The monomer–dimer gas on a three-dimensional net with coordination 2, 3, 4 and 5

The infinite net has sites A, B, C and D in each cell (r₁,r₂,r₃). The bonds are A–B, A–B(1,0,0), A–D(0,−1,0), B–B(0,0,1), B–D, C–D, C–D(−1,0,0) and their translates, where a bare letter means cell 0. Dimers cover bonds, no two sharing a site, with activity z = 1/4. Bound the pressure p = lim (ln Z)/N per site.

Bounds are rounded outwards (lower ones down, upper ones up). Gaps and percentages come from the printed numbers.

By Heilmann–Lieb the matching polynomial's roots are real, with squares x ≤ 4(5 − 1) = 16. So p is the mean of g(x) = ½ ln(1 + (1/4)x), whose derivatives alternate in sign. By Godsil, ⟨xᵏ⟩ counts closed walks of length 2k on the tree of self-avoiding paths.

From A, the paths of 1, 2, … steps number 3, 11, 32, 84, 232, and the closed walks of 2, 4, … steps 3, 3² + 2×4 + 3 = 20, 3³ + 2×3×11 + 2×4² + 3² + 32 = 166, then 1528 and 14924.
From B, the paths of 1, 2, … steps number 5, 15, 40, 110, 304, and the closed walks of 2, 4, … steps 5, 5² + 2×2 + 2×4 + 3 = 40, 5³ + 2×5×15 + 2×2² + 2×4² + 3² + 40 = 364, then 3524 and 35436.
From C, the paths of 1, 2, … steps number 2, 6, 14, 46, 138, and the closed walks of 2, 4, … steps 2, 2² + 2×3 = 10, 2³ + 2×2×6 + 2×3² + 14 = 64, then 478 and 3992.
From D, the paths of 1, 2, … steps number 4, 8, 26, 76, 208, and the closed walks of 2, 4, … steps 4, 4² + 2 + 4 + 2×1 = 24, 4³ + 2×4×8 + 2² + 4² + 2×1² + 26 = 176, then 1468 and 13352.
With three rings of 6 bonds per cell, the mean first departs from that on the tree of all non-reversing paths at k = 6: 341099/2 − 12×3/4 = 341081/2.

For k = 0, 1, …, the moments mₖ = ⟨xᵏ⟩ begin 1, 7/2, 47/2, 385/2, 3499/2, 16926, 341081/2, 1767017. The means of (16 − x)xᵏ begin 25/2, 65/2, 367/2, 2661/2, 11066, 200551/2.

A Gauss, Radau or Lobatto rule replaces the spectrum by a few weighted nodes with the same moments up to order K, fixing none, one or both ends of x's range as nodes. The others are the roots of a polynomial that is orthogonal under the weight which vanishes at those ends. The rule integrates a Hermite interpolant of g, whose remainder has one sign, so rules with a node at 0 give lower bounds and the others upper bounds.
K = 1: Lobatto gives (25/32) g(0) + (7/32) g(16), so p ≥ 0.176.
   Gauss gives g(7/2), so p ≤ 0.315.
K = 2: Radau gives (45/94) g(0) + (49/94) g(47/7), so p ≥ 0.256.
   Radau gives (125/134) g(13/5) + (9/134) g(16) ≈ 0.234 + 0.054, so p ≤ 0.288.
K = 3: Lobatto gives 0.4215 g(0) + 0.55594 g(367/65) + 0.02257 g(16) ≈ 0 + 0.24469 + 0.01816, so p ≥ 0.2628.
   Gauss, from the roots of 5x² − 49x + 54, gives 0.6926 g((49 − √1321)/10) + 0.3074 g((49 + √1321)/10) ≈ 0.0952 + 0.1756, so p ≤ 0.2708.
K = 4: Radau, from the roots of 243x² − 3199x + 8114, gives 0.3239 g(0) + 0.48881 g(3.4302) + 0.18730 g(9.7344) ≈ 0 + 0.15135 + 0.11553, so p ≥ 0.2668.
   Radau, from the roots of 2475x² − 21335x + 19138, gives 0.6338 g(1.017) + 0.35780 g(7.6032) + 0.008440 g(16) ≈ 0.07179 + 0.19053 + 0.00679, so p ≤ 0.2692.
K = 5: Lobatto, from the roots of 5468x² − 65999x + 148789, gives 0.3017163 g(0) + 0.4700405 g(3.00012) + 0.2254044 g(9.06992) + 0.002838816 g(16) ≈ 0 + 0.13153 + 0.13344 + 0.00228, so p ≥ 0.26725.
   Gauss, from the roots of 10512x³ − 167391x² + 635251x − 313250, gives 0.49623 g(0.57793) + 0.372472 g(4.96891) + 0.1312938 g(10.37696) ≈ 0.033484 + 0.150380 + 0.083984, so p ≤ 0.26785.
K = 6: Radau, from the roots of 313250x³ − 5962042x² + 31751181x − 41854441, gives 0.2516 g(0) + 0.3811 g(1.974) + 0.2691 g(6.279) + 0.09815 g(10.78) ≈ 0 + 0.07643 + 0.12699 + 0.06414, so p ≥ 0.26756.
   Radau, from the roots of 10055822x³ − 150207446x² + 522175891x − 222953703, gives 0.46636 g(0.49516) + 0.375552 g(4.50673) + 0.15712 g(9.9355) + 0.0009692 g(16) ≈ 0.027214 + 0.141689 + 0.098054 + 0.000780, so p ≤ 0.26774.

Gaps are relative to the last row's midpoint, p ≈ 0.268, and some odd K are skipped.
K | p ≥ | p ≤ | gap/p
6 | 0.26756 | 0.26774 | 0.067%
7 | 0.267592 | 0.267644 | 0.019%
8 | 0.267618 | 0.267635 | 0.0063%
10 | 0.2676238 | 0.2676253 | 0.00056%
12 | 0.26762426 | 0.26762440 | 5.2×10⁻⁵%
These rules and 15 exact moments took 1 s. The Mayer series begins 7/16 − 47/128 + 385/768 − 3499/4096 ≈ −0.2826, with growing terms from the second on. At K = 8, knowing only x ≤ 32 gives p ≤ 0.267639, and having no ceiling p ≤ 0.267644, which multiply the gap by 1.2 and 1.5.

The covered share of the sites is ρ = ⟨zx/(1 + zx)⟩. Its derivatives in x alternate too, and the rules without the top node are Padé approximants. These are the first few.
ρ ≤ 7z/(2 + 7z) ≤ 0.4667
ρ ≥ 49z/(14 + 94z) ≥ 0.3266
ρ ≤ (35z + 108z²)/(10 + 98z + 108z²) ≤ 0.3758
ρ ≥ (1701z + 10972z²)/(486 + 6398z + 16228z²) ≥ 0.3584
ρ ≤ (73584z + 677673z² + 626500z³)/(21024 + 334782z + 1270502z² + 626500z³) ≤ 0.3638
K = 12 gives 0.3623472 ≤ ρ ≤ 0.3623491. The Bethe approximation, which ignores rings, gives p ≈ 0.2676224, and that lies 0.00069% of p below the lower bound.